Bounds on CH₂⁶⁺ (isosceles triangle with apex angle 90°, R = 1.5 bohr) carried over from other molecules

Two electrons move in the continuum around fixed nuclei: H(1) and H(2) are each a distance R from C, at an angle of 90°, where R = 1.5. In atomic units Ĥ = h₁ + h₂ + 1/r₁₂, with h = −∇²/2 − 1/r_H(1) − 6/r_C − 1/r_H(2). Energies omit the nuclear repulsion, 2·6/1.5 + 1/2.121 ≈ 8.471. The point group is C2v, with H(1) at (0, 1.06, −0.80), C at (0, 0, 0.27) and H(2) at (0, −1.06, −0.80). How well do certified results for other charges and sizes bound the energy E of its lowest singlet and triplet, with no new integral?

Bounds are rounded outwards (lower ones down, upper ones up), with L/κ and its weighted sum rounded down and the cost of missing charge up. Percentages come from the printed numbers.

Let another molecule have the certified lower bound L, and fit on some of these centres when enlarged κ times. Scaling gives κT − ΣZ/r + 1/r₁₂ ≥ L/κ with its charges Z, where T is the kinetic energy. Averaging over equivalent placings shares those charges out. From a library of solved molecules of comparable charge and size, a linear program picks some, with weights w that use no more repulsion than Ĥ has (Σw ≤ 1), and leave a share t = 1 − Σwκ ≥ 0 of T. If charges totalling z are missing once w is rounded down, they and tT are bounded like a hydrogenic atom, which costs z²/t for singlets and 5z²/(8t) for triplets. Then E is at least Σ wL/κ less that cost. Each row names a molecule, its charges and the centres that it is put on, and κ is the first two centres' distance here over that in the molecule (rounded up if irrational). The linear program is run with molecules of up to two and then three centres, and a run is left out if it closes under a tenth of the remaining gap to the direct upper bound below.

singlets of diatomics | L | κ | Z at H(1) | Z at C | L/κ | w
LiHe³⁺ (3, 2) on C, H(1) | −8.620 | 1.5/3 = 0.5 | 1 | 3 | −17.240 | 0.889
BH⁴⁺ (5, 1) on C, H(1) | −23.032 | 1.5/2 = 0.75 | 0.5 | 5 | −30.710 | 0.055
NLi⁸⁺ (7, 3) on C, H(1) | −49.591 | 1.5/1.25 = 1.2 | 1.5 | 7 | −41.326 | 0.055
weighted sum |  | 0.55175 | 0.999 | 3.327 | −19.2884 | 0.999

With z = 2·0.001 + 2.673 and t = 0.44825, E ≥ −19.2884 − 15.9635 = −35.2519. From above, the library's best singlet trial function for this shape, that of BH₂⁵⁺ (1, 5, 1) on H(1), C, H(2), with κ = 0.75, has T ≤ 22.028, 1/r₁₂ ≤ 2.815 and Σ1/r ≥ 1.001 at H(1)/H(2) and 9.374 at C, so E ≤ 22.028/0.75² + (2.815 − 2·1.001 − 6·9.374)/0.75 ≤ −34.747.

triplets of diatomics | L | κ | Z at H(1) | Z at C | L/κ | w
BeHe⁴⁺ (4, 2) on C, H(1) | −12.552 | 1.5/2 = 0.75 | 1 | 4 | −16.736 | 1/27
BH⁴⁺ (5, 1) on C, H(1) | −15.928 | 1.5/2 = 0.75 | 0.5 | 5 | −21.238 | 11/27
CH⁵⁺ (6, 1) on C, H(1) | −23.370 | 1.5/1.25 = 1.2 | 0.5 | 6 | −19.475 | 2/27
NLi⁸⁺ (7, 3) on C, H(1) | −36.547 | 1.5/1.25 = 1.2 | 1.5 | 7 | −30.456 | 13/27
weighted sum |  | 1 | 1 | 6 | −25.3790 | 1

No charge is missing, so E ≥ −25.3790.

triplets of up to three centres | L | κ | Z at H(1) | Z at C | L/κ | w
BeH₂⁴⁺ (1, 4, 1) on H(1), C, H(2) | −11.589 | 1.5/2 = 0.75 | 1 | 4 | −15.452 | 0.49
BH₂⁵⁺ (1, 5, 1) on H(1), C, H(2) | −16.963 | 1.5/2 = 0.75 | 1 | 5 | −22.618 | 0.509
weighted sum |  | 0.74925 | 0.999 | 4.505 | −19.0841 | 0.999

With z = 2·0.001 + 1.495 and t = 0.25075, E ≥ −19.0841 − 5.5858 = −24.6699. From above, the library's best triplet trial function for this shape, that of BH₂⁵⁺ (1, 5, 1) on H(1), C, H(2), with κ = 0.75, has T ≤ 14.497, 1/r₁₂ ≤ 0.848 and Σ1/r ≥ 1.189 at H(1)/H(2) and 5.985 at C, so E ≤ 14.497/0.75² + (0.848 − 2·1.189 − 6·5.985)/0.75 ≤ −24.147.

Solving this system directly shows the losses. In brackets is each bound's distance from the direct upper bound, relative to the ionization energy (the ion's ground energy, from a separate trial function, less this level's upper bound: −19.334 + 35.074 = 15.740 for ¹A₁, −19.334 + 24.390 = 5.056 for ³A₁):

spin | direct enclosure | direct, without electron repulsion | carried lower bounds | carried upper bound
singlet | [−35.074783, −35.074753] | −38.678 (23%) | −35.2519 (1.1%) | −34.747 (2.1%)
triplet | [−24.391387, −24.390566] | −25.534 (23%) | −25.3790 (20%), −24.6699 (5.5%) | −24.147 (4.8%)

The carried bounds alone put the triplet at least 10.0771 above the singlet.